A particle in a polyiamond of 17 triangles

·· ▲A ▼B ▲C ·· ▲D ··
▲E ▼F ▲G ▼H ▲I ▼J ▲K
·· ▲L ▼M ·· ▼N ▲O ··
▲P ▼Q ·· ·· ·· ·· ··

These equilateral triangles of side 1 are joined along their common edges. Bound the lowest eigenvalue λ₁ of the continuum −∇² with hard walls. How fast do the bounds converge?

Bounds are rounded outwards (lower ones down, upper ones up), and the tabulated levels μ are rounded down. Gaps and errors come from the printed numbers.

The area is 17√3/4, so Faber–Krahn gives λ₁ ≥ 2.468. Along the three lattice directions, chord lengths ℓ are at most (4, 4, 3) in H; (4, 4, 2) in G; (4, 3, 2) in C and I. Each chord costs at least π²/ℓ², |∇ψ|² is 2/3 of the three squared derivatives' sum, and no triangle, listed or not, has a smaller Σ1/ℓ² than the first, so λ₁ ≥ (2π²/3)(1/16 + 1/16 + 1/9) ≥ 1.553.

Crouzeix–Raviart functions are linear on each triangle and match only at edge midpoints. Their lowest level μ obeys μu = 16u − 4s, where s sums u over the other edges of an edge's two triangles. By Collatz–Wielandt, the largest s/u for any positive u on the 17 inner edges bounds μ from below:

edge | u | s | s/u ≤
AB | 17 | 31 + 21 = 52 | 3.059
AF | 31 | 17 + 27 + 53 = 97 | 3.130
BC | 21 | 17 + 48 = 65 | 3.096
CH | 48 | 21 + 66 + 64 = 151 | 3.146
DJ | 22 | 47 + 22 = 69 | 3.137
EF | 27 | 31 + 53 = 84 | 3.112
FG | 53 | 31 + 27 + 66 + 43 = 167 | 3.151
GH | 66 | 48 + 53 + 43 + 64 = 208 | 3.152
GM | 43 | 53 + 66 + 16 = 135 | 3.140
HI | 64 | 48 + 66 + 47 + 40 = 201 | 3.141
IJ | 47 | 22 + 64 + 40 + 22 = 148 | 3.149
IN | 40 | 64 + 47 + 13 = 124 | 3.100
JK | 22 | 22 + 47 = 69 | 3.137
LM | 16 | 43 + 6 = 49 | 3.063
LQ | 6 | 16 + 2 = 18 | 3.000
NO | 13 | 40 | 3.077
PQ | 2 | 6 | 3.000

So μ ≥ 16 − 4×104/33 = 112/33, from GH. Liu's bound 1/λ₁ ≤ 1/μ + (0.1893h)² allows for what such functions miss on triangles of side h. With h = 1 it gives λ₁ ≥ 3.025. From above, take a continuous piecewise linear ψ with these values on the lattice with h = 1/2, where dots lie on the wall:

         ·   ·   ·       ·
       ·   9   9   ·   ·   ·
     ·  11  17  12   ·   1   ·
   ·   6  14  14   8   3   1   ·
 ·   ·   ·   7   ·   3   ·   ·   ·
       ·   2   ·   ·   1   ·
     ·   0   ·       ·   ·   ·
   ·   0   ·
 ·   ·   ·

With Σψ² = 1282 and Σψψ′ = 2614 over neighbouring pairs, λ₁ ≤ 32(3846 − 2614)/(3846 + 2614) ≤ 6.103. On finer meshes, the same two methods give:

h | edges | μ | lower | upper | gap/upper | time
1/2 | 85 | 4.426 | 4.257 | 6.092 | 30% | 10 ms
1/4 | 374 | 4.82614 | 4.7745 | 5.4409 | 12% | 20 ms
1/8 | 1564 | 4.9860 | 4.9721 | 5.2278 | 4.9% | 50 ms
1/16 | 6392 | 5.05127 | 5.0477 | 5.1503 | 2.0% | 0.3 s (also bounding λ₂ to λ₅)

Given λ₂ ≥ 8.73 from the last mesh, Lehmann–Goerisch with 1917 quartic functions narrows this to 5.09838 ≤ λ₁ ≤ 5.09895.

Against λ₁ ≈ 5.0987, halving h divides the lower bound's error by 2.60, 2.56 and 2.48 in turn, and the upper bound's by 2.90, 2.65 and 2.50. The widest corners are 300°, where ψ grows as r^(3/5), so the factor should tend to 2^(6/5) = 2.30 rather than 4.